Temple's bound by hand for the lowest Pᵉ level of charges −2, −3, +7 with masses 5, 1, 20

Particles 1, 2 and 3 have charges −2, −3, +7 and masses 5, 1, 20, and move in continuous space. With ħ = 1,
H = p₁²/10 + p₂²/2 + p₃²/40 − 14/r₁ − 21/r₂ + 6/r₁₂,
where r₁ and r₂ are measured from particle 3 and p₃ = −p₁ − p₂.
The Pᵉ sector has L = 1 and even parity. It has no s orbitals, so its continuum starts at E∞ = −98, the 2p energy of the pair (1, 3), whose reduced mass is 4. Enclose its lowest level E₁ with a single exponential, relative to the binding energy B = E∞ − E₁.

Bounds are rounded outwards (lower ones down, upper ones up). Gaps and the final percentages come from the printed numbers.

Removing the recoil. Particle 3's kinetic energy and a share of particle 1's attraction form a hydrogenic problem, with no s wave in this sector, so p₃²/40 − 2.8/r₁ ≥ −20 × 2.8²/8. That leaves an atom with a fixed centre:
H ≥ H′ = p₁²/10 + p₂²/2 − 11.2/r₁ − 21/r₂ + 6/r₁₂ − 19.6

The next level. Removing the positive term 6/r₁₂ lowers the first levels to −153.12… (2p2p), −122.5 (2p3p) and −111.78… (2p4p). On 2p2p and 2p3p, r₁₂ has the matrix D ≈ [0.2568, −0.08001; −0.08001, 0.6038], and by Cauchy–Schwarz 1/r₁₂ is at least the operator that is D⁻¹ on them and 0 elsewhere (Bazley's projection). Adding 6D⁻¹ to their energies gives [−128.75, 3.23; 3.23, −112.14], with eigenvalues −129.36 and −111.53. 2p4p and the higher states stay put, so, rounding down, E₂ ≥ −111.8. With no level in between, (H − E₁)(H + 111.8) ≥ 0, which is Temple's E₁ ≥ ⟨H⟩ − σ²/(−111.8 − ⟨H⟩) for a state with ⟨H⟩ < −111.8 and variance σ².

An uncorrelated function. Take φ = A exp(−28r₁ − 7.5r₂), with wⱼ = xⱼ + iyⱼ, A = w₁z₂ − z₁w₂ and θᵢ the angle at particle i:
Hφ/φ ≈ −127.531 − 5.25/r₂ + 6/r₁₂ − 10.5 cos θ₃.
Here ⟨1/r₂⟩ = 3.75, ⟨1/r₁₂⟩ ≈ 3.5327 and ⟨cos θ₃⟩ = 0, so ⟨H⟩ ≈ −127.531 − 19.688 + 21.196 = −126.023, which rounds up to −126.02. Also ⟨1/r₁₂²⟩ ≈ 16.098, ⟨1/r₂²⟩ = 18.75, ⟨1/(r₂r₁₂)⟩ ≈ 16.698, ⟨cos² θ₃⟩ = 0.2 and ⟨cos θ₃/r₁₂⟩ ≈ 0.24641. The covariances of 1/r₂, 1/r₁₂ and cos θ₃ are
[4.688, 3.450, 0; 3.450, 3.618, 0.2464; 0, 0.2464, 0.2000].
Weighted by the coefficients in Hφ/φ, the diagonal gives 129.2 + 130.2 + 22.1 and the cross terms −248.4, so σ² ≈ 33.1. Subtracting 33.1/14.22 gives −128.35 ≤ E₁ ≤ −126.02.

A correlated function. Take φ = A exp(−28r₁ − 8r₂ + 0.3r₁₂):
Hφ/φ = −131.654 − 4.2/r₂ + 5.28/r₁₂ + 1.68 cos θ₁ + 2.4 cos θ₂ − 11.2 cos θ₃.
Here ⟨1/r₂⟩ ≈ 3.85910, ⟨1/r₁₂⟩ ≈ 3.60725, ⟨cos θ₁⟩ ≈ 0.268375, ⟨cos θ₂⟩ ≈ 0.939312 and ⟨cos θ₃⟩ ≈ −0.0100641, so ⟨H⟩ ≈ −131.6540 − 16.2082 + 19.0463 + 0.4509 + 2.2543 + 0.1127 = −125.998, which rounds up to −125.99. The covariances of 1/r₂, 1/r₁₂, cos θ₁, cos θ₂ and cos θ₃ are
[4.9923, 3.5888, 0.25634, −0.14049, 0.0015052; 3.5888, 3.7333, −0.032366, −0.11328, 0.25634; 0.25634, −0.032366, 0.18695, −0.0080914, −0.17457; −0.14049, −0.11328, −0.0080914, 0.010483, −0.010035; 0.0015052, 0.25634, −0.17457, −0.010035, 0.19959].
Weighted by the coefficients in Hφ/φ, the diagonal gives 88.064 + 104.078 + 0.528 + 0.060 + 25.037 and the cross terms −186.533, so σ² ≈ 31.23. Subtracting 31.23/14.19 gives −128.20 ≤ E₁ ≤ −125.99.

For scale, a separate calculation with 91 Hylleraas terms gives −126.17437 ≤ E₁ ≤ −126.17368, whose upper end gives B ≈ 28.2. These are several choices of exp(−αr₁ − βr₂ + γr₁₂), some tuned on a coarse grid:
choice | α, β, γ | E₁ ≤ | σ² | E₁ ≥ | gap/B
hydrogenic | 28, 10, 0 | −123.27 | 180 | −139.0 | 0.56
tuned for ⟨H⟩ at γ = 0 | 27.5, 7.5, 0 | −126.03 | 34.55 | −128.46 | 0.086
tuned for Temple at γ = 0 | 28, 7.5, 0 | −126.02 | 33.1 | −128.35 | 0.083
tuned for ⟨H⟩ | 27.5, 7.5, −0.1 | −126.039 | 35.65 | −128.55 | 0.089
tuned for Temple | 28, 8, 0.3 | −125.99 | 31.23 | −128.20 | 0.078
exact cusps | 28, 10, 2.5 | −124.85 | 146.6 | −136.09 | 0.40

One more term, ψ = (1 + t f) A exp(−28r₁ − 8r₂ + 0.3r₁₂), with t chosen for the lower bound:
f | t | E₁ ≤ | σ² | E₁ ≥ | gap/B
r₁₂² | −0.52 | −125.917 | 29.6 | −128.02 | 0.075
r₁r₂ cos θ₃ | 2.2 | −126.08 | 21.5 | −127.59 | 0.054
(r₁ − r₂)² | 0.42 | −126.003 | 29.93 | −128.12 | 0.075
r₂² | 1.7 | −125.678 | 31.2 | −127.93 | 0.080
The table leaves out f = r₁₂, r₁r₂, r₁, r₂ and (r₁₂ − r₂), each of which removes under 3% of the lower bound's error. For f = r₁r₂ cos θ₃, in Lehmann's form, E₁ ≥ −111.8 + ‖(H + 111.8)ψ‖²/⟨ψ|H + 111.8|ψ⟩ ≈ −111.8 − (232.8 − 6.608t + 1.490t²)/(14.20 + 0.07625t − 0.01739t²), which at t = 2.2 is at least −127.59.

Measured from −126.17368, that function's upper bound is 0.33% of B higher and its lower bound 5.0% lower, against 96% without repulsion. Bazley's small matrix itself gives E₁ ≥ −129.4, which is 11% lower.